The magnetization curve of the spin-1 XXZ comb with single-ion anisotropy

Each cell n ∈ ℤ has spins aₙ and bₙ of length 1 (ħ = 1), and

H = H₀ − h Sᶻ_total, with H₀ = Σₙ [aˣₙaˣₙ₊₁ + aʸₙaʸₙ₊₁ + 3 aᶻₙaᶻₙ₊₁ + 0.5 (aˣₙbˣₙ + aʸₙbʸₙ) + 1.5 aᶻₙbᶻₙ + 2 [(aᶻₙ)² + (bᶻₙ)²]].

Bound M, the ground state's Sᶻ per cell, for h ≥ 0.

Bounds on energies, M and h are rounded outwards (lower ones down, upper ones up). Widths come from the printed bounds.

Let e(h) be the ground-state energy per cell. At h = 3, the translates of

K = aˣ₁aˣ₂ + aʸ₁aʸ₂ + 3 aᶻ₁aᶻ₂ + 0.5 (aˣ₁bˣ₁ + aʸ₁bʸ₁) + 1.5 aᶻ₁bᶻ₁ + 1.75 (aᶻ₁)² + 0.25 (aᶻ₂)² + 2 (bᶻ₁)² − 2.25 aᶻ₁ − 0.75 aᶻ₂ − 3 bᶻ₁

add up to H. The lowest sectors of K begin at 0.203 for total Sᶻ = −1 (6 states), −2.991 for 0 (7), −3.109 for 1 (6) and −2.050 for 2 (3). So e(3) ≥ −3.109.

Below, L ≤ e comes in the same way from clusters of up to six spins, with the best added operator that cancels between translates. These are separate certificates, which are not printed, and L(3) = −2.484 improves on the bound from K. A matrix-product state with ⟨H₀⟩ ≤ ε and magnetization m (both rounded safely) gives e ≤ U = ε − hm, rounded up. Reversing all spins shows that M ≥ 0 for h > 0. A ground state at h is a trial state at h′, so (h′ − h)M ≤ U(h) − L(h′), and the best h′ on each side gives the last column. A cluster certificate proves M = 2 for h > 11.532.

h | ε | m | U | L | proved M
0 | −1.259 | 0 | −1.259 | −1.354 | within ±0.23
1 | −0.9666 | 0.5 | −1.4666 | −1.485 | 0.11 to 0.51
2 | −0.9666 | 0.5 | −1.9666 | −1.984 | 0.481 to 0.518
3 | −0.9666 | 0.5 | −2.4666 | −2.484 | 0.49 to 0.95
4 | 0.742 | 1 | −3.258 | −3.415 | 0.77 to 1.31
5 | 1.7698 | 1.2398 | −4.4292 | −4.584 | 1.01 to 1.43
6 | 2.406 | 1.3556 | −5.7276 | −5.87 | 1.15 to 1.53
7 | 3.094 | 1.4617 | −7.1379 | −7.275 | 1.27 to 1.61
8 | 3.6282 | 1.5332 | −8.6374 | −8.769 | 1.38 to 1.69
9 | 4.1935 | 1.5997 | −10.2038 | −10.35 | 1.46 to 1.74
10 | 4.9449 | 1.6786 | −11.8411 | −12.011 | 1.53 to 1.83
11 | 6.2049 | 1.798 | −13.5731 | −13.678 | 1.61 to 1.93
12 | 8.5 | 2 | −15.5 | −15.5 | 2

The trial energy −0.9666 − 0.5h exceeds L(1) by at most 0.0184 and L(3) by at most 0.0174, so 0.5 − 0.0184/(h − 1) ≤ M ≤ 0.5 + 0.0174/(3 − h) in between. For 1.5 ≤ h ≤ 2.5, this keeps M within 0.463 to 0.535, where 1/2 is 1/4 of saturation. The trial state at h = 1 has, averaged over n, ⟨aᶻₙ⟩ = 0.008, ⟨bᶻₙ⟩ = 0.492, ⟨aˣₙaˣₙ₊₁ + aʸₙaʸₙ₊₁⟩ = −0.324, ⟨aᶻₙaᶻₙ₊₁⟩ = −0.893, ⟨aˣₙbˣₙ + aʸₙbʸₙ⟩ = −0.246, ⟨aᶻₙbᶻₙ⟩ = −0.462, ⟨(aᶻₙ)²⟩ = 0.934 and ⟨(bᶻₙ)²⟩ = 0.492.

At h = 2, the rows 1 and 3 give (−1.485 + 1.9666)/1 ≤ M ≤ (−1.9666 + 2.484)/1. That interval depends on the cluster (a run of sites in the order a₁, b₁, a₂, …) as follows. The row a₁b₁a₂ beats the −3.109 of K on the same cluster, because K has only simple weights and no other added operator.

best of up to three clusters of each length, by the sum of both L | L(1) | L(3) | M(2) | width, as a part of saturation | time
a₁b₁a₂ | −2.103 | −3.106 | 0 to 1.14 | 57% | 0.1 s
a₁…b₂ | −2.066 | −3.061 | 0 to 1.10 | 55% | 0.2 s
a₁…a₃ | −1.512 | −2.504 | 0.454 to 0.538 | 4.2% | 0.5 s
first table (up to 6 spins) | −1.485 | −2.484 | 0.481 to 0.518 | 1.9% | 3 s

The rounded table can't prove an exactly flat plateau, but it limits how wide one can be. A state of magnetization M has ⟨H₀⟩ ≥ L + hM for every row of the first table. To be a ground state it must lie at or below every trial energy, which is possible only between the fields listed here for chosen values of M.

M | ⟨H₀⟩ ≥ | lowest h | highest h
0 | −1.354 | 0 | (−0.9666 + 1.354)/0.5 ≤ 0.78
1/2 | −0.984 | (−0.984 + 1.259)/0.5 ≥ 0.55 | (0.742 + 0.984)/(1 − 0.5) ≤ 3.46
1 | 0.585 | (0.585 + 0.9666)/(1 − 0.5) ≥ 3.10 | (1.7698 − 0.585)/(1.2398 − 1) ≤ 4.95